Spin-polarized electrons in a Landau level at ν = 3/5 with V₁ and V₃ repulsion: bounds in the thermodynamic limit

Spin-polarized electrons are restricted to a Landau level of the infinite plane, at filling ν = 3/5. Pairs of relative angular momentum m have the energies V₁ = 1 and V₃ = 0.25, and the others none. The magnetic length is 1. Bound e, the least energy per particle of a translation-invariant state.

Bounds are rounded outwards (lower ones down, upper ones up). Gaps come from the printed numbers.

Uniform Hartree–Fock has e₀ = 2ν Σ V_m = 1.5. Fourier components b_G of the local filling add Σ b_G² U(G)/(2ν), where U = 4 Σ V_m L_m(G²) exp(−G²/2) = (5 − 7 G² + (3/2) G⁴ − (1/6) G⁶) exp(−G²/2). These periodic states (the crystals are triangular), averaged over translations, bound e from above. Each shows its first shells with |b_G| > 0.002, with U at the unrounded G, and r collects the other shells and the rounding.
Stripes of wave number 1.5, G ≈ 1.50, 3.00, 4.50: e₀ + (5/6)·[2·0.303²·(−1.641) + 2·0.094²·(−0.644) + 2·0.062²·(−0.036) + r] ≤ 1.240, with r ≈ 0.0006.
Hole crystal, G ≈ 1.70, 2.95, 3.41: e₀ + (5/6)·[6·0.193²·(−1.583) + 6·0.048²·(−0.672) + 6·0.018²·(−0.407) + r] ≤ 1.197, with r ≈ −0.0007.
Two-hole bubbles, G ≈ 1.20, 2.09, 2.41: e₀ + (5/6)·[6·0.177²·(−1.214) + 6·0.012²·(−1.225) + 6·0.042²·(−0.971) + r] ≤ 1.285, with r ≈ −0.019.
Three-hole bubbles, G ≈ 0.98, 1.70, 1.97: e₀ + (5/6)·[6·0.174²·(−0.320) + 6·0.019²·(−1.583) + 6·0.047²·(−1.341) + r] ≤ 1.420, with r ≈ −0.0176.

The pair projector on m has the Fourier transform 4π L_m(q²) exp(−q²/2), with Laguerre's L_m. A positive-definite interaction costs at least its Hartree energy less its self-energy, which for that projector is ν − (−1)^m per particle. Pairs with even m don't occur, so their energies can be changed freely, and the others can be lowered. So use any pair energies w_m with w_m ≤ V_m for odd m and P(x) = Σ w_m L_m(x) ≥ 0 for x = q² ≥ 0. As hole pairs can't be negative, the number of pairs per particle at each odd m is also at least 2(2ν − 1)/ν = 2/3. Then e ≥ 5/6 − (2/5) Σ_even w_m + (14/15) Σ_odd w_m.
With w₀, …, w₄ = 1.799, 0.971, 0.556, 0.25, 0.125, Σ w_m L_m(x) = 3.701 − 3.333 x + 2.056 x²/2! − 0.75 x³/3! + 0.125 x⁴/4!. An exact root count shows P ≥ 0, with local minima of 0.00020 at q ≈ 1.71 and 0.019 at q ≈ 3.01. So e ≥ 5/6 + (−2/5)·2.48 + (14/15)·1.221 ≥ 0.980.

The table gives the best such bound, with w_m to six places, as more m are used, so its rows are separate certificates that can beat the more coarsely rounded working above. It also describes the dual optimum (uncertified): the rings where P = 0, which carry all its structure factor, and its pairs per particle in each channel, which would be 6/5 without correlations.
m ≤ | e ≥ | gap | first rings, q | pairs, m = 1, 3, … | time
0 | 0.833 | 120% | – | – | 6 ms
2 | 0.833 | 120% | – | – | 0.1 s
4 | 0.981 | 71% | 1.71, 3.01 | 0.67, 1.26 | 0.4 s
6 | 0.981 | 71% | 1.72, 3.01 | 0.67, 1.26, 2.48 | 0.4 s
8 | 0.981 | 71% | 1.71, 3.01 | 0.67, 1.26, 2.46, 0.67 | 0.4 s
12 | 1.003 | 64% | 1.68, 2.45, 3.14 | 0.67, 1.35, 2.12, 0.67 | 0.4 s
20 | 1.003 | 64% | 1.68, 2.47, 3.15 | 0.67, 1.35, 2.11, 0.69 | 0.6 s
32 | 1.005 | 63% | 1.67, 2.31, 2.72 | 0.67, 1.35, 2.09, 0.71 | 1 s
So 1.005 ≤ e ≤ 1.197, with the lower bound from the row m ≤ 32, whose own certificate isn't printed. Gaps are shares of e₀ − 1.197 = 0.303, and include the trial state's error.

Other fillings, with m ≤ 20:
ν | e ≥ | e ≤ | best state tried
1/6 | 0.000 | 0 | Laughlin 1/5 with quasiholes
1/4 | 0.000 | 0.099 | electron crystal
1/3 | 0.047 | 0.317 | electron crystal
2/5 | 0.255 | 0.545 | electron crystal
1/2 | 0.621 | 0.911 | electron crystal